Temple's bound by hand for the lowest S level of charges −3, −1, +10 with masses 5, 1, ∞

Particles 1, 2 and 3 have charges −3, −1, +10 and masses 5, 1, ∞, and move in continuous space. With ħ = 1,
H = p₁²/10 + p₂²/2 − 30/r₁ − 10/r₂ + 3/r₁₂,
where r₁ and r₂ are measured from particle 3.
The S sector has L = 0 and even parity. Its continuum starts at E∞ = −2250, the 1s energy of the pair (1, 3). Enclose its lowest level E₁ with a single exponential, relative to the binding energy B = E∞ − E₁.

Bounds are rounded outwards (lower ones down, upper ones up). Gaps and the final percentages come from the printed numbers.

The next level. Removing the positive term 3/r₁₂ lowers the first levels to −2300 (1s1s), −2262.5 (1s2s) and −2255.555… (1s3s). On 1s1s and 1s2s, r₁₂ has the matrix D ≈ [0.1504, −0.05578; −0.05578, 0.6001], and by Cauchy–Schwarz 1/r₁₂ is at least the operator that is D⁻¹ on them and 0 elsewhere (Bazley's projection). Adding 3D⁻¹ to their energies gives [−2279.341, 1.920; 1.920, −2257.322], with eigenvalues −2279.51 and −2257.16. 1s3s and the higher states stay put, so, rounding down, E₂ ≥ −2257.2. With no level in between, (H − E₁)(H + 2257.2) ≥ 0, which is Temple's E₁ ≥ ⟨H⟩ − σ²/(−2257.2 − ⟨H⟩) for a state with ⟨H⟩ < −2257.2 and variance σ².

An uncorrelated function. Take φ = exp(−150r₁ − 7r₂), with θᵢ the angle at particle i:
Hφ/φ = −2274.5 − 3/r₂ + 3/r₁₂.
Here ⟨1/r₂⟩ = 7 and ⟨1/r₁₂⟩ ≈ 6.9728, so ⟨H⟩ ≈ −2274.500 − 21.000 + 20.918 = −2274.582, which rounds up to −2274.58. Also ⟨1/r₁₂²⟩ ≈ 96.009, ⟨1/r₂²⟩ = 98 and ⟨1/(r₂r₁₂)⟩ ≈ 91.543. The covariances of 1/r₂ and 1/r₁₂ are
[49.000, 42.733; 42.733, 47.389].
Weighted by the coefficients in Hφ/φ, the diagonal gives 441.0 + 426.5 and the cross terms −769.2, so σ² ≈ 98.3. Subtracting 98.3/17.38 gives −2280.24 ≤ E₁ ≤ −2274.58.

A correlated function. Take φ = exp(−150r₁ − 7r₂ + 0.15r₁₂):
Hφ/φ ≈ −2274.514 − 3/r₂ + 2.82/r₁₂ + 4.5 cos θ₁ + 1.05 cos θ₂.
Here ⟨1/r₂⟩ ≈ 6.8506, ⟨1/r₁₂⟩ ≈ 6.8239, ⟨cos θ₁⟩ ≈ 0.046493 and ⟨cos θ₂⟩ ≈ 0.99627, so ⟨H⟩ ≈ −2274.514 − 20.552 + 19.243 + 0.209 + 1.046 = −2274.568, which rounds up to −2274.56. The covariances of 1/r₂, 1/r₁₂, cos θ₁ and cos θ₂ are
[46.956, 41.039, 0.27359, −0.085693; 41.039, 45.398, −0.0038917, −0.083394; 0.27359, −0.0038917, 0.33287, −5.5596e-4; −0.085693, −0.083394, −5.5596e-4, 5.3751e-4].
Weighted by the coefficients in Hφ/φ, the diagonal gives 422.60 + 361.02 + 6.74 + 0.0006 and the cross terms −701.82, so σ² ≈ 88.54. Subtracting 88.54/17.36 gives −2279.67 ≤ E₁ ≤ −2274.56.

For scale, a separate calculation with 111 Hylleraas terms gives −2274.5912 ≤ E₁ ≤ −2274.5898, whose upper end gives B ≈ 24.6. These are several choices of exp(−αr₁ − βr₂ + γr₁₂), some tuned on a coarse grid:
choice | α, β, γ | E₁ ≤ | σ² | E₁ ≥ | gap/B
hydrogenic | 150, 10, 0 | −2270.22 | 849.9 | −2335.5 | 2.7
tuned for ⟨H⟩ at γ = 0 | 150, 7, 0 | −2274.58 | 98.3 | −2280.24 | 0.23
tuned for Temple at γ = 0 | 150, 7, 0 | −2274.58 | 98.3 | −2280.24 | 0.23
tuned for ⟨H⟩ | 150, 7, 0 | −2274.58 | 98.3 | −2280.24 | 0.23
tuned for Temple | 150, 7, 0.15 | −2274.56 | 88.54 | −2279.67 | 0.21
exact cusps | 150, 10, 2.5 | −2273.88 | 1870 | −2386 | 4.6

One more term, ψ = (1 + t f) exp(−150r₁ − 7r₂ + 0.15r₁₂), with t chosen for the lower bound:
f | t | E₁ ≤ | σ² | E₁ ≥ | gap/B
r₁r₂ cos θ₃ | 0.41 | −2274.56 | 85.3 | −2279.48 | 0.20
r₂² | 4.6 | −2272.78 | 92.9 | −2278.75 | 0.24
The table leaves out f = r₁₂, r₁₂², (r₁ − r₂)², r₁r₂, r₁, r₂ and (r₁₂ − r₂), each of which removes under 3% of the lower bound's error. For f = r₂², in Lehmann's form, E₁ ≥ −2257.2 + ‖(H + 2257.2)ψ‖²/⟨ψ|H + 2257.2|ψ⟩ ≈ −2257.2 − (390.14 + 39.255t + 1.6569t²)/(17.367 + 2.1448t + 0.041786t²), which at t = 4.6 is at least −2278.75.

Measured from −2274.5898, that function's upper bound is 7.4% of B higher and its lower bound 17% lower, against 103% without repulsion. Bazley's small matrix itself gives E₁ ≥ −2279.6, which is 20% lower.